Anticommuting sets for the XY model on an infinite decorated chain of three sites per cell

Each site has a spin ½ with Pauli matrices X, Y, Z, and a string is a product of these. H is the sum of h over all shifts of the site numbers by multiples of 3. Enclose the ground-state energy per cell, e₀, for
  (a) h = −X₁X₂ − 2X₁X₃ − X₃X₄ − 4X₃X₆ − Y₁Y₂ − Y₁Y₃ − Y₃Y₄ − 2Y₃Y₆
  (b) h = −4X₁X₂ − X₁X₃ − 3X₃X₄ − 3X₃X₆ − Y₁Y₂ − Y₁Y₃ − 3Y₃Y₄ − 3Y₃Y₆
  (c) h = −4X₁X₂ − X₁X₃ − 3X₃X₄ − X₃X₆ − 3Y₁Y₂ − Y₁Y₃ − Y₃Y₄ − Y₃Y₆

Bounds are rounded outwards (lower ones down, upper ones up). Percentages come from the rounded numbers as printed.

(a) Giving each term its own lowest eigenvalue, e₀ ≥ −13. After averaging the state over shifts, a string and its shifts have the same mean. These terms anticommute:
  X₁X₂ with Y₁Y₃
  X₁X₃ with Y₁Y₂, Y₃Y₄, Y₃Y₆
  X₃X₄ with Y₁Y₃, Y₃Y₆, Y₄Y₅, Y₄Y₆
  X₃X₆ with Y₁Y₃, Y₃Y₄, Y₄Y₆, Y₆Y₇, Y₆Y₉
  Y₃Y₄ with X₄X₅, X₄X₆
  Y₃Y₆ with X₄X₆, X₆X₇, X₆X₉
A sum Σ aP of mutually anticommuting strings squares to Σ a², so it is at least −√(Σ a²). Splitting the terms into such groups,
  −X₁X₂ − Y₁Y₃ ≥ −√(1 + 1) = −√2
  −2X₁X₃ − Y₃Y₄ ≥ −√(4 + 1) = −√5
  −X₃X₄ − Y₄Y₅ ≥ −√(1 + 1) = −√2
  −2Y₃Y₆ − 4X₆X₉ ≥ −√(4 + 16) = −2√5
and e₀ ≥ −2√2 − 3√5 ≥ −9.5367.

Putting a = ⟨P⟩ gives Σ⟨P⟩² ≤ 1 on any such set. These inequalities can be added with weights, even where the sets overlap. The weighted sets
  5 × {X₁X₃, Y₁Y₂}
  2 × {X₁X₂, Y₁Y₃}
  3 × {X₃X₄, Y₁Y₃}
  1 × {X₁X₃, Y₃Y₄}
  1 × {Y₃Y₄, X₄X₅}
  3 × {X₃X₆, Y₃Y₄}
  10 × {Y₃Y₆, X₆X₉}
add up to 3⟨X₁X₂⟩² + 6⟨X₁X₃⟩² + 3⟨X₃X₄⟩² + 13⟨X₃X₆⟩² + 5⟨Y₁Y₂⟩² + 5⟨Y₁Y₃⟩² + 5⟨Y₃Y₄⟩² + 10⟨Y₃Y₆⟩² ≤ 25. By Cauchy–Schwarz, with each squared coupling divided by its coefficient in that sum,
  ⟨h⟩² ≤ 25·(1/3 + 4/6 + 1/3 + 16/13 + 1/5 + 1/5 + 1/5 + 4/10) = 3475/39,
so e₀ ≥ −9.4395.

For an upper bound, take these blocks side by side (unnormalized, with Z = 1 on ↑), repeated every three sites:
  3|↑↑⟩ + 4|↑↓⟩ + 4|↓↑⟩ + 3|↓↓⟩ on sites 1 and 2, with ⟨X₁⟩ = 24/25, ⟨Y₁⟩ = 0, ⟨X₁X₂⟩ = 1, ⟨Y₁Y₂⟩ = 7/25
  |↑⟩ + |↓⟩ on site 3, with ⟨X₃⟩ = 1, ⟨Y₃⟩ = 0
A term's mean is the product of its parts' means in the blocks. This gives ⟨h⟩ = −1 − 2·(24/25) − 24/25 − 4 − 7/25 = −8.16.

Hence −9.4395 ≤ e₀ ≤ −8.16, a gap of 16% of the trial energy's depth below the spectrum's mean (at 0). A ring of 12 sites gives −8.433 (uncertified).

(b) Term by term, e₀ ≥ −19. Grouping the terms,
  −Y₁Y₂ − X₁X₃ ≥ −√(1 + 1) = −√2
  −Y₁Y₃ − 3X₃X₄ ≥ −√(1 + 9) = −√10
  −3Y₃Y₄ − 4X₄X₅ ≥ −√(9 + 16) = −5
  −3Y₃Y₆ − 3X₆X₉ ≥ −√(9 + 9) = −3√2
and e₀ ≥ −5 − 4√2 − √10 ≥ −13.8192.

The weighted sets
  3 × {X₁X₃, Y₁Y₂}
  4 × {X₃X₄, Y₁Y₃}
  12 × {Y₃Y₄, X₄X₅}
  1 × {X₃X₄, Y₄Y₅}
  4 × {X₃X₄, Y₃Y₆}
  9 × {Y₃Y₆, X₆X₉}
add up to 12⟨X₁X₂⟩² + 3⟨X₁X₃⟩² + 9⟨X₃X₄⟩² + 9⟨X₃X₆⟩² + 4⟨Y₁Y₂⟩² + 4⟨Y₁Y₃⟩² + 12⟨Y₃Y₄⟩² + 13⟨Y₃Y₆⟩² ≤ 33. By Cauchy–Schwarz,
  ⟨h⟩² ≤ 33·(16/12 + 1/3 + 9/9 + 9/9 + 1/4 + 1/4 + 9/12 + 9/13) = 9625/52,
so e₀ ≥ −13.6051.

For an upper bound, take the state, repeated every three sites:
  3|↑↑↑⟩ − 4|↑↑↓⟩ − 5|↑↓↑⟩ + 4|↑↓↓⟩ − 4|↓↑↑⟩ + 5|↓↑↓⟩ + 4|↓↓↑⟩ − 3|↓↓↓⟩ on sites 3, 4 and 5, with ⟨X₃⟩ = −32/33, ⟨Y₃⟩ = ⟨Y₄⟩ = 0, ⟨X₄⟩ = −31/33, ⟨X₃X₄⟩ = ⟨X₄X₅⟩ = 32/33, ⟨Y₃Y₄⟩ = ⟨Y₄Y₅⟩ = 8/33
This gives ⟨h⟩ = −4·(32/33) − (−31/33)·(−32/33) − 3·(32/33) − 3·(−32/33)·(−32/33) − 8/33 − 3·(8/33) ≤ −11.4894.

Hence −13.6051 ≤ e₀ ≤ −11.4894, a gap of 18% of the trial energy's depth below the spectrum's mean (at 0). A ring of 12 sites gives −12.022.

(c) Term by term, e₀ ≥ −15. Grouping the terms,
  −4X₁X₂ − Y₁Y₃ ≥ −√(16 + 1) = −√17
  −X₁X₃ − Y₃Y₄ ≥ −√(1 + 1) = −√2
  −3X₃X₄ − 3Y₄Y₅ ≥ −√(9 + 9) = −3√2
  −Y₃Y₆ − X₆X₉ ≥ −√(1 + 1) = −√2
and e₀ ≥ −5√2 − √17 ≥ −11.1942.

The weighted sets
  3 × {X₁X₃, Y₁Y₂}
  5 × {X₁X₂, Y₁Y₃}
  5 × {Y₃Y₄, X₄X₅}
  8 × {X₃X₄, Y₄Y₅}
  1 × {X₃X₄, Y₃Y₆}
  3 × {Y₃Y₆, X₆X₉}
add up to 10⟨X₁X₂⟩² + 3⟨X₁X₃⟩² + 9⟨X₃X₄⟩² + 3⟨X₃X₆⟩² + 11⟨Y₁Y₂⟩² + 5⟨Y₁Y₃⟩² + 5⟨Y₃Y₄⟩² + 4⟨Y₃Y₆⟩² ≤ 25. By Cauchy–Schwarz,
  ⟨h⟩² ≤ 25·(16/10 + 1/3 + 9/9 + 1/3 + 9/11 + 1/5 + 1/5 + 1/4) = 15625/132,
so e₀ ≥ −125√33/66 ≥ −10.8799.

For an upper bound, take the state, repeated every three sites:
  3|↑↑↑⟩ − 7|↑↑↓⟩ − 7|↑↓↑⟩ + 4|↑↓↓⟩ − 4|↓↑↑⟩ + 7|↓↑↓⟩ + 7|↓↓↑⟩ − 3|↓↓↓⟩ on sites 3, 4 and 5, with ⟨X₃⟩ = −122/123, ⟨Y₃⟩ = ⟨Y₄⟩ = 0, ⟨X₄⟩ = −98/123, ⟨X₃X₄⟩ = 98/123, ⟨Y₃Y₄⟩ = 14/123, ⟨X₄X₅⟩ = 122/123, ⟨Y₄Y₅⟩ = 74/123
This gives ⟨h⟩ = −4·(122/123) − (−98/123)·(−122/123) − 3·(98/123) − (−122/123)·(−122/123) − 3·(74/123) − 14/123 ≤ −10.0504.

Hence −10.8799 ≤ e₀ ≤ −10.0504, a gap of 8.3% of the trial energy's depth below the spectrum's mean (at 0). A ring of 12 sites gives −10.260.